Magnetization steps of spins 3/2 on a 9-site fragment of the face-centred cubic lattice

All 9 sites have spin s = 3/2. H = Σ J Sᵢ·Sⱼ over 10 bonds:
J = 1 on 1–2, 1–3, 2–3, 3–5, 4–5, 5–6, 5–7, 7–8, 7–9, 8–9
Bound the lowest energy E(S) of each total spin. With M the total Sᶻ, which M are provably the ground state's in H − hM?

Bounds on E(S) are rounded outwards (lower ones down, upper ones up), and the largest ε is rounded up. Gaps, steps and percentages come from the printed numbers.

The polarized state has E(27/2) = 10×2.25 = 22.5. A magnon Σ uᵢS⁻ᵢ lowers this by ε if εuᵢ = Σⱼ J sⱼ(uᵢ − uⱼ). Here Σⱼ J sⱼ is 3 on {1,2,8,9}, 4.5 on {3,7}, 1.5 on {4,6} and 6 on {5}, which leads to ε(ε − 3/2)(ε − 9/2)³(ε² − 6ε + 9/4)(ε² − 9ε + 27/4) = 0. The largest ε is the top root of ε² − 9ε + 27/4, just under 8.1743. With each spin split into 2s spins 1/2, magnons are bosons whose hard cores and SᶻSᶻ repulsion (J > 0) only raise the energy, so E(27/2 − k) ≥ 22.5 − 8.1743k, and ε is the saturation field.

For S = 21/2, split H − 5.5M into solvable pieces, whose minima add up to a lower bound. S(A) sums the spins on the sites A, and a ⊗ b → c gives the sizes of two spins and of their sum. M′ is a piece's own M:
  S₃·S₅ − M′ is least at 3/2 ⊗ 3/2 → 0: −3.75 − 1×0 = −3.75; likewise S₅·S₇
  S₅·S(4,6) − 3.5M′ is least at 3/2 ⊗ 3 → 5/2: −3.5 − 3.5×(5/2) = −12.25
  0.5 S(1,2,3)² − 4.5M′ is least at spin 7/2: 0.5×15.75 − 4.5×(7/2) = −7.875; likewise S(7,8,9)²
The pieces' fields total 4.5 on 1, 2, 8, 9; 4.5 + 1 = 5.5 on 3, 7; 3.5 on 4, 6; 3.5 + 2×1 = 5.5 on 5. The field missing on single spins costs at most 4×1×(3/2) + 2×2×(3/2) = 12. Subtract the squares' s(s+1) terms, 11.25. The sum is −2×3.75 − 12.25 − 2×7.875 − 12 − 11.25 = −58.75, so at M = S, E(S) ≥ −58.75 + 5.5S.

A moment bound minimizes ⟨H⟩ requiring only ⟨O†O⟩ ≥ 0 for spin polynomials O of a given degree (at degree 3, scalars and vectors on connected sites), and that S² acts as S(S+1) in the moments used. From degree 2 it also uses two facts about a sector's lowest state: ⟨[H, Sᵢ·Sⱼ×Sₖ]⟩ = 0, and ⟨[O, [H, O]]⟩ ≥ 0 for O = Σ c Sᵢ·Sⱼ. At S = 21/2 the sizes are 11 (<0.1 s), 131 (<0.1 s) and 303 (0.1 s) moments. Certified bounds on E(S), with the pieces retuned for each S:
S | multiplets | magnons ≥ | pieces ≥ | degree 1 ≥ | degree 2 ≥ | degree 3 ≥ | trial ≤
25/2 | 8 | 14.325 | 13.500 | 1.798 | 14.271 | 14.325 | 14.326
23/2 | 36 | 6.151 | 5.500 | −3.419 | 7.140 | 7.264 | 7.271
21/2 | 120 | −2.023 | −1.000 | −7.833 | 1.164 | 1.378 | 1.401
19/2 | 321 | −10.198 | −5.000 | −11.501 | −3.564 | −3.283 | −3.213
17/2 | 720 | −18.372 | −8.500 | −14.667 | −7.494 | −7.182 | −7.112
15/2 | 1392 | −26.546 | −12.000 | −17.501 | −10.730 | −10.398 | −10.286
13/2 | 2352 | −34.721 | −14.500 | −20.001 | −13.477 | −13.260 | −13.242
11/2 | 3501 | −42.895 | −17.000 | −22.167 | −15.900 | −15.855 | −15.635
9/2 | 4600 | −51.069 | −18.900 | −23.942 | −18.001 | −18.001 | −17.999
7/2 | 5300 | −59.243 | −20.400 | −25.218 | −19.436 | −19.411 | −19.110
5/2 | 5256 | −67.418 | −21.000 | −25.990 | −20.286 | −20.229 | −20.223
3/2 | 4269 | −75.592 | −21.000 | −26.251 | −20.462 | −20.408 | −20.087
1/2 | 2400 | −83.766 | −21.000 | −25.964 | −19.987 | −19.954 | −19.951

Relative to the spectrum's width, about 22.5 + 20.223 = 42.723, the worst gaps to the trial energies are 149% for magnons (at S = 1/2), 5.6% for pieces (at S = 21/2), 29% for degree 1 (at S = 25/2), 1.0% for degree 2 (at S = 15/2) and 0.75% for degree 3 (at S = 3/2).

M = S is lowest wherever its trial energy − hS is below the lower bound − hS′ of every other spin S′. That proves these steps below saturation:
  M = 5/2 between h = −20.223 + 20.408 = 0.185 and −19.411 + 20.223 = 0.812
  M = 9/2 between h = −17.999 + 19.411 = 1.412 and −15.855 + 17.999 = 2.144
  M = 11/2 between h = −15.635 + 18.001 = 2.366 and −13.26 + 15.635 = 2.375
  M = 13/2 between h = −13.242 + 15.855 = 2.613 and −10.398 + 13.242 = 2.844
  M = 15/2 between h = −10.286 + 13.26 = 2.974 and −7.182 + 10.286 = 3.104
  M = 17/2 between h = −7.112 + 10.398 = 3.286 and −3.283 + 7.112 = 3.829
  M = 19/2 between h = −3.213 + 7.182 = 3.969 and 1.378 + 3.213 = 4.591
  M = 21/2 between h = 1.401 + 3.283 = 4.684 and 7.264 − 1.401 = 5.863
  M = 23/2 between h = 7.271 − 1.378 = 5.893 and 14.325 − 7.271 = 7.054
  M = 25/2 between h = 14.326 − 7.264 = 7.062 and 22.5 − 14.326 = 8.174
The widest of these, at 7/9 of the full M, spans 14% of the saturation field. With the upper and lower bounds swapped, the same test shows that S = 1/2 is never lowest at any h ≥ 0. The table leaves M = 3/2 and 7/2 undecided.